A Delsarte–Yudin test of the axes through an eigenspace embedding of the block graph of a Steiner system S(2, 5, 65) as a ground state of 1/r² on ℝP⁶³

N = 208 undirected axes in ℝ⁶⁴ act as classical particles. Two at an angle θ have the distance r = sin θ. The energy E sums 1/r² over all 21528 pairs, and E₀ is its minimum. The candidate is the axes through the vertices of the block graph of a Steiner system S(2, 5, 65), which is distance-regular with intersection array {75, 44; 1, 25}, projected on the eigenspace 10 of its adjacency matrix and normalized.

Bounds are rounded outwards (lower ones down, upper ones up). Unlike other decimals, differences from a bound (also as percentages) use its printed value.

A vertex has 75, 132 others at graph distances 1, 2. The eigenvalue equation for the inner products t_i at distance i reads 75t₁ = 10, 1 + 30t₁ + 44t₂ = 10t₁, so they are 2/15, −1/12. Their squares sum to 13/4 over all vertices, which confirms the dimension 208/(13/4) = 64. For axes these inner products are squared.

With t = cos²θ, a pair has f(t) = 1/(1 − t). The zonal polynomials of ℝP⁶³ are P₁ = (64t − 1)/63, P₂ = (1496t² − 132t + 1)/1365, P₃ = (22848t³ − 4760t² + 204t − 1)/18291, … Decimals are calculated from unrounded values, and then rounded.
t | partners n | f | P₁ | P₂ | P₃
1/144 | 132 | 144/143 | −5/567 | 31/272160 | 233/21881664
4/225 | 75 | 225/221 | 31/14175 | −3403/5315625 | 6.8375×10⁻⁵
So E/N = ½ Σ n f = 46251/442. The candidate's structure factors S_k = 1 + Σ n P_k are S₁ = 0, S₂ = 182767/189000, S₃ = 1.0065, so it's a 1-design. Any configuration's S_k are sums of squares, and for h = Σ c_k P_k,
2E/N = 208c₀ − h(1) + Σ n (f − h) + Σ_(k≥1) c_k S_k.
A bound needs h ≤ f and c₁, c₂, … ≥ 0.

Interpolating f at its own 1/144, 1/144, 4/225, 4/225 gives Newton coefficients 144/143, 20736/20449, 1.03238849, 1.05107425, and h = 1.01638957 + 1.0809415 P₁ + 1.111415 P₂ + 0.84143904 P₃. It proves E₀/N ≥ 103.6794, and misses the candidate by (c₂S₂ + c₃S₃)/2 ≈ 0.961.

With S₁ = 0 the 207 partners have the mean t = 1/92, so Jensen's inequality suggests a tangent there. At t = 1/92, f = 92/91 and f′ = 8464/8281, so the tangent is h = 4807/4732 + (4761/4732) P₁. The slack f − h = (8464/8281)(t − 1/92)²/(1 − t) is nonnegative on [0, 1). Hence E₀/N ≥ (208c₀ − h(1))/2 = (208 × 4807/4732 − 184/91)/2, and
104.63736 ≤ E₀/N ≤ 104.64028.

These bounds differ by 0.00292, which is 0.53% of the 0.556 saved over random positions. Of the slack, 36.0% comes from t = 1/144 and 64.0% from t = 4/225.